A ladder of bounds on the lowest ¹Σ⁺, ³Σ⁺ and ³Π levels of two electrons on charges 3/2, 1 and 1 (line, R = 1.25 bohr)

Two electrons move in the continuum around fixed point charges: X(1), X(2) and X(3) lie on a line in that order, with spacing R, where R = 1.25. In atomic units Ĥ = h₁ + h₂ + 1/r₁₂, with h = −∇²/2 − (3/2)/r_X(1) − 1/r_X(2) − 1/r_X(3). Energies omit the Coulomb energy among the centres, 1/1.25 + (3/2)/1.25 + (3/2)/2.5 = 2.6. The point group is C∞v, of whose rotations about the z axis only multiples of 45° are used to sort the states. In each of the sectors ¹Σ⁺ (totally symmetric), ³Σ⁺ and ³Π (transforming like x), the levels are E₀ ≤ E₁ ≤ …, with each multiplet counted once. Enclose E₀.

Bounds are rounded outwards (lower ones and ρ down, upper ones up). Percentage gaps come from the printed numbers.

The simplest bound unites the centres. With the hydrogen-like g_A = −∇²/2 − 3.5/r_A, h = (3/7)g_X(1) + (2/7)g_X(2) + (2/7)g_X(3), so dropping the repulsion and filling each g's shells gives at least −12.25 for singlets (1s²) and −7.65625 for triplets (1s 2s). The states of h below −0.293 are counted by the eigenvalues above 1 of its Birman–Schwinger kernel. Expanding that in 1518 Sturmians, with a bound on the rest, shows that eigenvalue number 31 is at most 0.97, so there are only 30: 10×σ + 6×π + 3×δ + φ. Gaussian orbitals |i⟩ approximate those, and 3×σ + 2×π more allow for correlation. Bounds on their residuals prove h ≥ Σ eᵢ|i⟩⟨i| − 0.293(1 − P), where P projects on all 37. These are the main ones used below, with their radius about the centre of charge, their mean inverse distance from each kind of centre (which shows where they sit) and their e:

orbital | √⟨r²⟩ | ⟨1/r_X(1)⟩ | ⟨1/r_X(2)⟩ | ⟨1/r_X(3)⟩ | e
1σ | 1.19 | 1.26 | 1.17 | 0.61 | −2.5057
2σ | 1.62 | 0.90 | 0.84 | 0.99 | −1.7741
1π | 2.15 | 0.54 | 0.59 | 0.47 | −1.1226
3σ | 2.58 | 0.53 | 0.71 | 0.59 | −1.0116
4σ | 2.9 | 0.53 | 0.44 | 0.48 | −0.8335
5σ | 3.8 | 0.37 | 0.35 | 0.37 | −0.6966
2π | 3.2 | 0.39 | 0.38 | 0.40 | −0.6935
3π | 4.7 | 0.28 | 0.30 | 0.26 | −0.5557
4π | 5.2 | 0.23 | 0.23 | 0.24 | −0.3951

¹Σ⁺ has 13·14/2 (σ⊗σ) + 8·9/2 (π⊗π) + 3·4/2 (δ⊗δ) + 1·2/2 (φ⊗φ) = 134 configurations. ³Σ⁺ has 13·12/2 (σ⊗σ) + 8·7/2 (π⊗π) + 3·2/2 (δ⊗δ) = 109 configurations. ³Π has 13·8 (σ⊗π) + 8·3 (π⊗δ) + 3·1 (δ⊗φ) = 131 configurations. Without repulsion a configuration has its bare energy, the sum of its e. A state with an electron outside P is only known to lie above −2.5057 − 0.293 = −2.7987, a ceiling on every bound from these orbitals. Bazley's projection restores part of the repulsion: by Cauchy–Schwarz, 1/r₁₂ is at least the operator that is (Q r₁₂ Q)⁻¹ on a set Q of configurations and 0 elsewhere, so that replacement lowers every level.

Alone in Q, a configuration is lifted by 1/⟨r₁₂⟩, which is less than its true ⟨1/r₁₂⟩, while the others stay at their bare energies. The lowest few are:

sector | configuration | bare | ⟨r₁₂⟩ | bare + 1/⟨r₁₂⟩ | ⟨1/r₁₂⟩
¹Σ⁺ | (1σ)² | −2.5057 − 2.5057 = −5.0114 | 1.446 | −4.32 | 0.918
¹Σ⁺ | 1σ 2σ | −2.5057 − 1.7741 = −4.2798 | 1.557 | −3.64 | 0.886
¹Σ⁺ | (2σ)² | −1.7741 − 1.7741 = −3.5482 | 2.016 | −3.05 | 0.710
¹Σ⁺ | 1σ 3σ | −2.5057 − 1.0116 = −3.5173 | 2.543 | −3.12 | 0.600
³Σ⁺ | 1σ 2σ | −2.5057 − 1.7741 = −4.2798 | 2.217 | −3.83 | 0.519
³Σ⁺ | 1σ 3σ | −2.5057 − 1.0116 = −3.5173 | 2.662 | −3.14 | 0.452
³Σ⁺ | 1σ 4σ | −2.5057 − 0.8335 = −3.3392 | 2.901 | −2.99 | 0.408
³Σ⁺ | 1σ 5σ | −2.5057 − 0.6966 = −3.2023 | 3.752 | −2.94 | 0.319
³Π | 1σ 1π | −2.5057 − 1.1226 = −3.6283 | 2.391 | −3.21 | 0.490
³Π | 1σ 2π | −2.5057 − 0.6935 = −3.1992 | 3.210 | −2.89 | 0.370
³Π | 1σ 3π | −2.5057 − 0.5557 = −3.0614 | 4.534 | −2.84 | 0.273
³Π | 1σ 4π | −2.5057 − 0.3951 = −2.9008 | 5.073 | −2.70 | 0.229

With Q made of all configurations of the lowest orbitals (30 s in all), each sector's first two levels are bounded as follows:

orbitals | size of Q in ¹Σ⁺ | E₀ ≥ | E₁ ≥ | size of Q in ³Σ⁺ | E₀ ≥ | E₁ ≥ | size of Q in ³Π | E₀ ≥ | E₁ ≥
1 | 1 | −4.3201 | −4.2798 | 0 | −4.2798 | −3.5173 | 0 | −3.6283 | −3.1992
2 | 3 | −4.3038 | −3.6184 | 1 | −3.8288 | −3.5173 | 0 | −3.6283 | −3.1992
4 | 4 | −4.2985 | −3.6184 | 1 | −3.8288 | −3.5173 | 2 | −3.2100 | −3.1992
5 | 7 | −4.2826 | −3.6154 | 3 | −3.8130 | −3.3392 | 3 | −3.2064 | −3.1992
7 | 16 | −4.2780 | −3.5952 | 10 | −3.8084 | −3.1364 | 5 | −3.2047 | −3.1992
13 | 22 | −4.2757 | −3.5924 | 13 | −3.8075 | −3.1354 | 18 | −3.1950 | −2.9008
18 | 47 | −4.2716 | −3.5892 | 34 | −3.8052 | −3.1304 | 36 | −3.1942 | −2.8907
30 | 83 | −4.2688 | −3.5856 | 63 | −3.8034 | −3.1280 | 81 | −3.1915 | −2.8821
33 | 101 | −4.2638 | −3.5698 | 79 | −3.8017 | −3.1273 | 101 | −3.1898 | −2.8789
37 | 134 | −4.2358 | −3.5495 | 109 | −3.7905 | −3.1168 | 131 | −3.1814 | −2.8782

For a normalized ψ of K symmetrized correlated Gaussians, λ = ⟨Ĥ⟩ is an upper bound and r = (Ĥ − λ)ψ is the residual. If λ < ρ ≤ E₁, then (Ĥ − E₀)(Ĥ − ρ) ≥ 0, which gives Temple's E₀ ≥ λ − ‖r‖²/(ρ − λ). Even with half its kinetic energy, h is certified to stay above −3.7. So with T the electrons' kinetic energy and any s > 0, Ĥ + c ≥ (T + s)/2 for c = 7.4 + s/2. Dividing the product by Ĥ + c discounts the residual's short wavelengths, and gives the weighted bound E₀ ≥ λ − μ(ρ + c)/(ρ − λ) for a certified μ ≥ 2⟨r|(T + s)⁻¹|r⟩. Both norms are rounded up far enough to cover the rounding of λ.

¹Σ⁺ has ρ = −3.55, s = 2 and c = 8.4:

K | λ | ‖r‖² | μ | Temple's bound | weighted bound | seconds
4 | −4.135 | 2.25 | 0.128 | −7.99 | −5.197 | 0.2
8 | −4.176 | 1.70 | 0.0541 | −6.90 | −4.596 | 0.6
16 | −4.197 | 0.908 | 0.0145 | −5.61 | −4.306 | 1.1
32 | −4.2027 | 0.512 | 0.00280 | −4.988 | −4.2236 | 2.4
64 | −4.20377 | 0.240 | 0.000337 | −4.571 | −4.20628 | 6.0
128 | −4.203891 | 0.0811 | 3.09×10⁻⁵ | −4.328 | −4.204121 | 16
256 | −4.2039015 | 0.0307 | 2.81×10⁻⁶ | −4.2509 | −4.2039224 | 52

In the last row ρ − λ = 0.6539015, so the weighted bound subtracts 2.81×10⁻⁶·4.85/0.6539015 ≤ 0.0000209.

³Σ⁺ has ρ = −3.117, s = 2 and c = 8.4:

K | λ | ‖r‖² | μ | Temple's bound | weighted bound | seconds
4 | −3.708 | 2.34 | 0.130 | −7.67 | −4.871 | 0.2
8 | −3.761 | 1.62 | 0.0437 | −6.28 | −4.120 | 0.3
16 | −3.777 | 0.895 | 0.0136 | −5.14 | −3.886 | 0.8
32 | −3.7827 | 0.492 | 0.00256 | −4.522 | −3.8031 | 2.0
64 | −3.78364 | 0.205 | 0.000294 | −4.092 | −3.78597 | 5.0
128 | −3.783753 | 0.0700 | 2.67×10⁻⁵ | −3.889 | −3.783965 | 14
256 | −3.7837625 | 0.0285 | 2.68×10⁻⁶ | −3.8266 | −3.7837838 | 50

In the last row ρ − λ = 0.6667625, so the weighted bound subtracts 2.68×10⁻⁶·5.283/0.6667625 ≤ 0.0000213.

³Π has ρ = −2.879, s = 2 and c = 8.4 (its Gaussians also reach ³Φ, which Bazley's bound puts above −2.7987):

K | λ | ‖r‖² | μ | Temple's bound | weighted bound | seconds
4 | −3.127 | 1.24 | 0.0687 | −8.13 | −4.657 | 0.3
8 | −3.159 | 0.812 | 0.0222 | −6.06 | −3.597 | 0.6
16 | −3.170 | 0.504 | 0.00759 | −4.91 | −3.315 | 1.4
32 | −3.1736 | 0.258 | 0.00141 | −4.050 | −3.2001 | 3.0
64 | −3.17418 | 0.123 | 0.000243 | −3.591 | −3.17873 | 7.6
128 | −3.174274 | 0.0475 | 4.87×10⁻⁵ | −3.336 | −3.175185 | 22
256 | −3.174290 | 0.0240 | 1.10×10⁻⁵ | −3.2556 | −3.174496 | 83

In the last row ρ − λ = 0.295290, so the weighted bound subtracts 1.10×10⁻⁵·5.521/0.295290 ≤ 0.000206.

Here are the lower bounds together. In brackets is each one's gap to the best upper bound, relative to the ionization energy (the ion's ground energy, from a separate trial function, less this level's upper bound: −2.505 + 4.203 = 1.698 for ¹Σ⁺, −2.505 + 3.783 = 1.278 for ³Σ⁺, −2.505 + 3.174 = 0.669 for ³Π).

method | ¹Σ⁺ | ³Σ⁺ | ³Π
united centres | −12.25 (474%) | −7.657 (303%) | −7.657 (670%)
bare | −5.0114 (48%) | −4.2798 (39%) | −3.6283 (68%)
Bazley, one configuration | −4.3201 (6.8%) | −3.8288 (3.5%) | −3.2100 (5.3%)
Bazley, 37 orbitals | −4.2358 (1.9%) | −3.7905 (0.53%) | −3.1814 (1.1%)
Temple | −4.2509 (2.8%) | −3.8266 (3.4%) | −3.2556 (12%)
weighted | −4.2039224 (0.0012%) | −3.7837838 (0.0017%) | −3.174496 (0.031%)
E₀ ∈ | [−4.2039224, −4.2039015] | [−3.7837838, −3.7837625] | [−3.174496, −3.174290]

³Σ⁺ − ¹Σ⁺ is in [0.4201177, 0.4201599], and the first row whose bound on ³Σ⁺ proves that order is "Bazley, one configuration". ³Π − ¹Σ⁺ is in [1.0294055, 1.0296324], and the first row whose bound on ³Π proves that order is "bare". Adding 2.6 for the centres puts ¹Σ⁺ above −1.604, at least 0.021 above separated centres with one 1s electron on a charge 3/2 and one 1s electron on a charge 1 (−9/8 − 1/2 = −1.625). Adding 2.6 for the centres puts ³Σ⁺ above −1.184, at least 0.441 above separated centres with one 1s electron on a charge 3/2 and one 1s electron on a charge 1. The lowest triplet is ³Σ⁺, as the same methods give ³Π ≥ −3.174496, ³Δ ≥ −2.8344 and at least −2.7987 in every other sector. The last trial functions have these means, which are not bounds (Σ runs over the electrons, and equivalent centres are averaged):

state | kinetic energy | r₁₂ | 1/r₁₂ | Σ1/r_X(1) | Σ1/r_X(2) | Σ1/r_X(3)
¹Σ⁺ | 1.965 | 1.80 | 0.707 | 2.235 | 2.185 | 1.339
³Σ⁺ | 2.367 | 2.41 | 0.472 | 2.091 | 1.870 | 1.616
³Π | 1.646 | 2.81 | 0.416 | 1.703 | 1.643 | 1.040